Bounds on the lowest ²A₁ and ⁴B₂ levels of three electrons on charges 3/2, 3/2, 1 and 3/2 (60° rhombus, R = 1.5 bohr)

Three electrons move in the continuum around fixed point charges: X(1), X(2), X(3) and X(4) go round a rhombus of side R, whose angle at X(1) is 60°, where R = 1.5. In atomic units Ĥ = h₁ + h₂ + h₃ + 1/r₁₂ + 1/r₁₃ + 1/r₂₃, with h = −∇²/2 − (3/2)/r_X(1) − (3/2)/r_X(2) − 1/r_X(3) − (3/2)/r_X(4). Energies omit the Coulomb energy among the centres, 2·(3/2)/1.5 + 3·(9/4)/1.5 + (3/2)/2.598 ≈ 7.077. The point group is C2v, with X(1) at (0, 0, 1.18), X(2) at (0, 0.75, −0.12), X(3) at (0, 0, −1.42) and X(4) at (0, −0.75, −0.12). In each of the sectors ²A₁ (totally symmetric) and ⁴B₂ (transforming like y), the levels are E₀ ≤ E₁ ≤ …, with each multiplet counted once. Enclose E₀.

Bounds are rounded outwards (lower ones and ρ down, upper ones up). Percentage gaps come from the printed numbers.

The simplest bound unites the centres. With the hydrogen-like g_A = −∇²/2 − 5.5/r_A, h = (3/11)g_X(1) + (3/11)g_X(2) + (2/11)g_X(3) + (3/11)g_X(4), so dropping the repulsion and filling each g's shells gives at least −34.03125 for doublets (1s² 2s) and −22.6875 for quartets (1s 2s 2p). The states of h below −0.79 are counted by the eigenvalues above 1 of its Birman–Schwinger kernel. Expanding that in 1540 Sturmians, with a bound on the rest, shows that eigenvalue number 29 is at most 0.961, so there are only 28: 12×a₁ + 7×b₂ + 6×b₁ + 3×a₂. Gaussian orbitals |i⟩ approximate those, and 2×b₁ + 4×a₁ + 2×b₂ + a₂ more allow for correlation. Bounds on their residuals prove h ≥ Σ eᵢ|i⟩⟨i| − 0.79(1 − P), where P projects on all 37. These are the main ones used below, with their radius about the centre of charge, their mean inverse distance from each kind of centre (which shows where they sit) and their e:

orbital | √⟨r²⟩ | ⟨1/r_X(1)⟩ | ⟨1/r_X(2)⟩ | ⟨1/r_X(3)⟩ | e
1a₁ | 1.04 | 0.92 | 1.15 | 0.68 | −4.213
2a₁ | 1.46 | 1.30 | 0.74 | 0.75 | −3.094
1b₂ | 1.29 | 0.64 | 1.22 | 0.61 | −3.052
1b₁ | 1.67 | 0.61 | 0.68 | 0.54 | −2.271
3a₁ | 1.8 | 0.69 | 0.71 | 1.07 | −2.208
4a₁ | 2.3 | 0.53 | 0.56 | 0.46 | −1.775
2b₂ | 2.2 | 0.59 | 0.56 | 0.49 | −1.650
1a₂ | 2.4 | 0.44 | 0.51 | 0.42 | −1.457

Without repulsion a configuration has its bare energy, the sum of its e. Bazley's projection restores part of the repulsion: by Cauchy–Schwarz, 1/r₁₂ is at least the operator that is (Q r₁₂ Q)⁻¹ on a set Q of orbital pairs and 0 elsewhere. One use of it is to split Ĥ into pairs, as half the sum of hᵢ + hⱼ + 2/rᵢⱼ. Each term is then above −6.192 (³A₁) as a triplet and −6.829 (¹A₁) as a singlet. That gives (3/4)(−6.192 − 6.829) ≥ −9.766 for doublets, which have on average 3/2 pairs of each kind, and (3/2)(−6.192) ≥ −9.288 for quartets, whose three pairs are all triplets. With the three projected repulsions kept together, a state with an electron outside P is only known to lie above the other two electrons' bound plus that electron's −0.79. That is a ceiling on the bounds, at −7.580 − 0.79 = −8.370 for doublets and −6.735 − 0.79 = −7.525 for quartets. With all pairs in Q, the sectors with the lowest bounds are:

sector | lowest configuration | bare | configurations | E₀ ≥
²A₁ | (1a₁)² 2a₁ | −4.213 − 4.213 − 3.094 = −11.520 | 4512 | −9.445
²B₂ | (1a₁)² 1b₂ | −4.213 − 4.213 − 3.052 = −11.478 | 4288 | −9.314
²B₁ | (1a₁)² 1b₁ | −4.213 − 4.213 − 2.271 = −10.697 | 4144 | −8.740
²A₂ | (1a₁)² 1a₂ | −4.213 − 4.213 − 1.457 = −9.883 | 3928 | ceiling
⁴B₂ | 1a₁ 2a₁ 1b₂ | −4.213 − 3.094 − 3.052 = −10.359 | 1982 | −8.628
⁴A₁ | 1a₁ 2a₁ 3a₁ | −4.213 − 3.094 − 2.208 = −9.515 | 1968 | −7.984
⁴B₁ | 1a₁ 2a₁ 1b₁ | −4.213 − 3.094 − 2.271 = −9.578 | 1928 | −7.964
⁴A₂ | 1a₁ 1b₂ 1b₁ | −4.213 − 3.052 − 2.271 = −9.536 | 1892 | −7.867

The next bare energies in ²A₁ are (1a₁)² 3a₁ at −10.634, 1a₁ (2a₁)² at −10.401 and 1a₁ (1b₂)² at −10.317. The next bare energies in ⁴B₂ are 1a₁ 1b₂ 3a₁ at −9.473, 1a₁ 1b₂ 4a₁ at −9.040 and 1a₁ 2a₁ 2b₂ at −8.957. With Q limited to pairs of the lowest orbitals (43 s in all), the ceiling and the first two levels' bounds are:

orbitals | ²A₁ ceiling | E₀ ≥ | E₁ ≥ | ⁴B₂ ceiling | E₀ ≥ | E₁ ≥
2 | −8.459 | −10.318 | −9.878 | −8.056 | −9.832 | −9.475
3 | −8.440 | −9.859 | −9.585 | −7.569 | −8.917 | −8.738
4 | −8.436 | −9.855 | −9.581 | −7.569 | −8.917 | −8.738
6 | −8.413 | −9.538 | −9.095 | −7.551 | −8.712 | −8.412
9 | −8.412 | −9.526 | −9.018 | −7.548 | −8.695 | −8.195
13 | −8.406 | −9.508 | −8.821 | −7.541 | −8.678 | −7.916
28 | −8.399 | −9.492 | −8.802 | −7.536 | −8.664 | −7.898
32 | −8.377 | −9.461 | −8.762 | −7.528 | −8.648 | −7.874
37 | −8.370 | −9.445 | −8.751 | −7.525 | −8.628 | −7.860

For a normalized ψ of K symmetrized correlated Gaussians, λ = ⟨Ĥ⟩ is an upper bound and r = (Ĥ − λ)ψ is the residual. If λ < ρ ≤ E₁, then (Ĥ − E₀)(Ĥ − ρ) ≥ 0, which gives Temple's E₀ ≥ λ − ‖r‖²/(ρ − λ). Even with half its kinetic energy, h is certified to stay above −5.4. So with T the electrons' kinetic energy and any s > 0, Ĥ + c ≥ (T + s)/2 for c = 16.2 + s/2. Dividing the product by Ĥ + c discounts the residual's short wavelengths, and gives the weighted bound E₀ ≥ λ − μ(ρ + c)/(ρ − λ) for a certified μ ≥ 2⟨r|(T + s)⁻¹|r⟩. Both norms are rounded up far enough to cover the rounding of λ.

²A₁ has ρ = −8.751, s = 2 and c = 17.2:

K | λ | ‖r‖² | μ | Temple's bound | weighted bound | seconds
2 | −8.975 | 5.23 | 0.548 | −32.4 | −29.645 | 0.3
4 | −9.183 | 5.12 | 0.306 | −21.1 | −15.168 | 0.7
8 | −9.270 | 4.18 | 0.180 | −17.33 | −12.201 | 1.4
16 | −9.327 | 3.29 | 0.0854 | −15.04 | −10.580 | 3.1
32 | −9.356 | 1.79 | 0.0347 | −12.32 | −9.841 | 8.8
64 | −9.369 | 1.12 | 0.0112 | −11.19 | −9.523 | 31
128 | −9.3730 | 0.677 | 0.00314 | −10.47 | −9.4157 | 110

In the last row ρ − λ = 0.6220, so the weighted bound subtracts 0.00314·8.449/0.6220 ≤ 0.0427.

⁴B₂ has ρ = −7.86, s = 5 and c = 18.7:

K | λ | ‖r‖² | μ | Temple's bound | weighted bound | seconds
2 | −8.291 | 5.65 | 0.319 | −21.5 | −16.315 | 0.3
4 | −8.443 | 5.08 | 0.183 | −17.16 | −11.846 | 0.6
8 | −8.529 | 3.73 | 0.0916 | −14.11 | −10.014 | 1.3
16 | −8.568 | 2.73 | 0.0433 | −12.43 | −9.231 | 3.1
32 | −8.586 | 1.77 | 0.0151 | −11.03 | −8.812 | 10
64 | −8.5925 | 0.904 | 0.00476 | −9.83 | −8.6630 | 32
128 | −8.5944 | 0.557 | 0.00131 | −9.353 | −8.6138 | 120

In the last row ρ − λ = 0.7344, so the weighted bound subtracts 0.00131·10.84/0.7344 ≤ 0.0194.

Here are the lower bounds together. In brackets is each one's gap to the best upper bound, relative to the ionization energy (the ion's ground energy, from a separate trial function, less this level's upper bound: −7.545 + 9.373 = 1.828 for ²A₁) and the mean electron repulsion (1.671 for ⁴B₂).

method | ²A₁ | ⁴B₂
united centres | −34.032 (1349%) | −22.688 (843%)
bare | −11.520 (117%) | −10.359 (106%)
pairs | −9.766 (21%) | −9.288 (42%)
Bazley, 37 orbitals | −9.445 (3.9%) | −8.628 (2.0%)
Temple | −10.47 (60%) | −9.353 (45%)
weighted | −9.4157 (2.3%) | −8.6138 (1.2%)
E₀ ∈ | [−9.4157, −9.3730] | [−8.6138, −8.5944]

⁴B₂ − ²A₁ is in [0.7592, 0.8213], and the first row whose bound on ⁴B₂ proves that order is "pairs". Adding at least 7.077 for the centres puts ²A₁ above −2.339, at least 1.036 above separated centres with one 1s electron on a charge 3/2, one 1s electron on another charge 3/2 and one 1s electron on another charge 3/2 (−9/8 − 9/8 − 9/8 = −3.375). Adding at least 7.077 for the centres puts ⁴B₂ above −1.537, at least 1.838 above separated centres with one 1s electron on a charge 3/2, one 1s electron on another charge 3/2 and one 1s electron on another charge 3/2. The lowest doublet is ²A₁, as the same methods give ²B₂ ≥ −9.314, ²B₁ ≥ −8.740 and at least −8.370 in every other sector. The lowest quartet is ⁴B₂, as the same methods give ⁴A₁ ≥ −7.984, ⁴B₁ ≥ −7.964 and ⁴A₂ ≥ −7.867. The last trial functions have these means, which are not bounds (Σ runs over the electrons or their pairs, and equivalent centres are averaged):

state | kinetic energy | r₁₂ | Σ1/rᵢⱼ | Σ1/r_X(1) | Σ1/r_X(2) | Σ1/r_X(3)
²A₁ | 3.765 | 1.88 | 1.964 | 2.913 | 2.855 | 2.169
⁴B₂ | 4.612 | 2.04 | 1.671 | 2.738 | 2.914 | 2.029